How much charge puts FeH²⁶⁺'s 2pπ level at −78.125?

An electron in ℝ³ has H = −½Δ − λ(26/r_A + 1/r_B) in atomic units, with A and B fixed 0.4 apart. 2pπ is the lowest level with axial angular momentum 1. We enclose the coupling λ at which its energy is −78.125.

Bounds are rounded outwards (lower ones down, upper ones up), and the denominator ⟨P·WP⟩ is rounded down. Gaps come from the printed bounds.

Put ξ = (r_A+r_B)/0.4, η = (r_B−r_A)/0.4 and ψ = (x+iy)e^(−2.5ξ)P(ξ,η), with AB along z. Times 2r_Ar_B, the equation becomes LP = λWP, with W = 10.8ξ + 10η ≥ 0.8 and
LP = −(ξ²−1)(P_ξξ − 5P_ξ) − 4ξ(P_ξ − 2.5P) − (1−η²)(P_ηη − 6.25P) + 4ηP_η.
L is symmetric for the weight [(ξ²−1)(1−η²)]e^(−5ξ), under which ξ and η are independent, with ⟨ξ⟩ = 43/30, ⟨ξ²⟩ = 161/75, ⟨η²⟩ = 1/5, ⟨η⁴⟩ = 3/35, ⟨η⁶⟩ = 1/21, ⟨η⁸⟩ = 1/33, ⟨η¹⁰⟩ = 3/143 and ⟨η¹²⟩ = 1/65.

λ is the lowest eigenvalue of this problem, and Temple's bound needs a floor ρ under the second. The values of 1/λ are the eigenvalues of the attraction relative to −½Δ + 78.125. For one charge Z they are (2/25)Z times 1/2 (once), 1/3, 1/4, …, from hydrogen's levels at m = 1. By Weyl's inequality, the sum's second is at most A's second plus B's first. So 1/λ₂ ≤ (52/25)(1/3) + (2/25)(1/2), and ρ = 15/11 will do. Adding the two top ones already gives λ ≥ 25/27.

L acts as
L(1) = 6.25 + 10ξ − 6.25η²,
L(η) = 10.25η + 10ξη − 6.25η³,
L(η²) = −2 + 16.25η² + 10ξη² − 6.25η⁴,
L(η³) = −6η + 24.25η³ + 10ξη³ − 6.25η⁵,
L(η⁴) = −12η² + 34.25η⁴ + 10ξη⁴ − 6.25η⁶,
so P = 3 + 7η + 9η² + 7η³ + 2η⁴ has LP = 0.75 + 30ξ + 29.75η + 70ξη + 103.5η² + 90ξη² + 126η³ + 70ξη³ + 12.25η⁴ + 20ξη⁴ − 43.75η⁵ − 12.5η⁶ and WP = 32.4ξ + 30η + 75.6ξη + 70η² + 97.2ξη² + 90η³ + 75.6ξη³ + 70η⁴ + 21.6ξη⁴ + 20η⁵.
Then ⟨P·LP⟩/⟨P·WP⟩ ≈ 1030.87/1085.98, the mean, is between 0.9492 and 0.9493, so λ ≤ 0.9493. The residual f = LP − 0.95WP is
0.75 − 0.78ξ + 1.25η − 1.82ξη + 37η² − 2.34ξη² + 40.5η³ − 1.82ξη³ − 54.25η⁴ − 0.52ξη⁴ − 62.75η⁵ − 12.5η⁶.
Averaged over η, f² is about 30.19 − 9.288ξ + 3.389ξ², and its exact coefficients give ⟨f²⟩ ≤ 24.2. The variance is at most ⟨f²/W⟩/⟨P·WP⟩, and W ≥ 0.8 puts that under 24.2/(0.8×1085.98) ≤ 0.0279. Temple's bound, mean − variance/(ρ − mean), is λ ≥ 0.9492 − 0.0279/(15/11 − 0.9493) ≥ 0.881, still short of 25/27.

Goerisch's device recovers what W ≥ 0.8 wastes: for any polynomial w, ⟨f²/W⟩ ≤ 2⟨fw⟩ − ⟨Ww²⟩ + ⟨(f−Ww)²⟩/0.8. From 30.3 at w = 0, the best w of degrees (0,1) in ξ and η gives 28.3 (λ ≥ 0.8863), (1,2) gives 21.6 (λ ≥ 0.9011), (1,4) gives 1.60 (λ ≥ 0.9456), (2,6) gives 1.24 (λ ≥ 0.9464) and (4,8) gives 1.22 (λ ≥ 0.9464).

At w = 0, dropping any term but the 3 from 3 + 7η + 9η² + 7η³ + 2η⁴ leaves only λ ≤ 1.07 without 7η, only λ ≤ 1.05 without 9η², only λ ≤ 0.979 without 7η³ and [0.736, 0.952] without 2η⁴.

Lehmann's method maximizes Temple's bound over all P of given degrees in ξ and η, still with ρ = 15/11. The small w has the same degrees as P, and the large w, which the gap refers to, one more in ξ and two more in η. Each row raises whichever degree turns out to help more.
degrees | λ ≥ (small w) | λ ≥ (large w) | λ ≤ | gap/λ | time
(0,0) | none | none | 1.249 | – | 2 ms
(0,1) | none | 0.878 | 1.025 | 16% | 7 ms
(0,2) | 0.834 | 0.936 | 0.963 | 2.8% | 10 ms
(0,3) | 0.9258 | 0.9447 | 0.9497 | 0.53% | 10 ms
(0,4) | 0.94337 | 0.94706 | 0.94790 | 0.089% | 20 ms
(0,5) | 0.94668 | 0.94762 | 0.94776 | 0.015% | 20 ms
(0,6) | 0.947041 | 0.947687 | 0.947745 | 0.0061% | 30 ms
(1,6) | 0.9476877 | 0.9477191 | 0.9477255 | 0.00068% | 80 ms
(1,7) | 0.9476994 | 0.9477224 | 0.9477252 | 0.00030% | 0.1 s

By scaling, charges 26 and 1 at the distance 0.4λ have the energy (−78.125)/λ². By the virial theorem, distance times energy falls as they part, so FeH²⁶⁺ at 0.4 has 2pπ below (−78.125)/0.947726 ≤ −82.43.